Chiral XY chain in the potential 1.5(1 − cos x)

An infinite classical chain has planar spins at angles xᵢ, and H = Σ [W(xᵢ₊₁ − xᵢ) + V(xᵢ)], with W(d) = 1 − cos(d − a) and V(x) = 1.5(1 − cos x). Bound the least energy per site, E₀, over all configurations and mean twists, for a = 30°, 65°, 85°, 125°, 140° and 155°.

Bounds are rounded outwards (lower ones down, upper ones up). Gaps come from the printed bounds.

Give the link from x to y the energy W(y − x) + (V(x) + V(y))/2 + u(y) − u(x). For any bounded u the last two terms telescope, so the cheapest link bounds E₀ from below. The symmetry (x, y) → (−y, −x) allows an odd u, so take u = Σ bₘ sin mx, with m = 1 to n. A linear program chooses the bₘ, and interval arithmetic on a refined grid, with a bound on the curvature between its points, proves each minimum. By periodicity only |y − x − a| ≤ π matters.

For a = 30°, the trial state, from a search of periodic ones, has every x = 0°. It gives E₀ ≤ 0.13398. With u = 0 a cheapest link runs from about −11° to 11°, and changes sin x by 0.38, which a chain cannot do on average. Percentages are relative to the upper bound.

n | bₘ | lower bound | gap
0 | – | 0.0372 | 72%
1 | 0.5 | 0.13397 | 0.0075%

For a = 65°, the trial state has every x = 0°. It gives E₀ ≤ 0.57739. With u = 0 a cheapest link runs from about −24° to 24°, and changes sin x by 0.81.

n | bₘ | lower bound | gap
0 | – | 0.173 | 70%
1 | 0.9 | 0.57735 | 0.0069%

For a = 85°, the trial state has every x = 0°. It gives E₀ ≤ 0.91285. With u = 0 a cheapest link runs from about −31° to 31°, and changes sin x by 1.0.

n | bₘ | lower bound | gap
0 | – | 0.293 | 68%
1 | 0.818 | 0.8836 | 3.2%
2 | 0.8, 0.1 | 0.91282 | 0.0033%

For a = 125°, the trial state takes x = 86.8°, 273.2°, 360° and repeats 360° further on, a mean step of 120°. It gives E₀ ≤ 1.26071, while states with mean steps of 102.9° and 90° lie 3.0% and 5.4% higher (such comparisons use unrounded energies, and omit rivals with periods over 7 sites, which can lie closer or slightly lower). With u = 0 a cheapest link runs from about −46° to 46°, and changes sin x by 1.4.

n | bₘ | lower bound | gap
0 | – | 0.619 | 51%
1 | 0.39 | 1.142 | 9.4%
2 | 0.3282, 0.0994 | 1.25817 | 0.20%
3 | 0.369, 0.067, 0.038 | 1.26070 | 0.00079%

For a = 140°, the trial state takes x = 0°, 102.9°, 302.1°, 417.9°, 617.1° and repeats 720° further on, a mean step of 144°. It gives E₀ ≤ 1.30884, while states with mean steps of 120° and 154.3° lie 0.46% and 1.2% higher. With u = 0 a cheapest link runs from about −52° to 52°, and changes sin x by 1.6.

n | bₘ | lower bound | gap
0 | – | 0.767 | 41%
1 | 0.27 | 1.177 | 10%
2 | 0.21, 0.09 | 1.2643 | 3.4%
3 | 0.255, 0.060, 0.054 | 1.2878 | 1.6%
5 | not listed | 1.30558 | 0.25%
8 | not listed | 1.30822 | 0.047%

For a = 155°, the trial state takes x = 65.6°, 294.4° and repeats 360° further on, a mean step of 180°. It gives E₀ ≤ 1.28337, while states with mean steps of 154.3° and 144° lie 2.1% and 3.4% higher. With u = 0 a cheapest link runs from about −58° to 58°, and changes sin x by 1.7.

n | bₘ | lower bound | gap
0 | – | 0.927 | 28%
1 | 0.166 | 1.2044 | 6.2%
2 | 0.095, 0.096 | 1.2567 | 2.1%
3 | 0.1113, 0.1018, 0.0657 | 1.28331 | 0.0047%

The lower bounds took 4 s.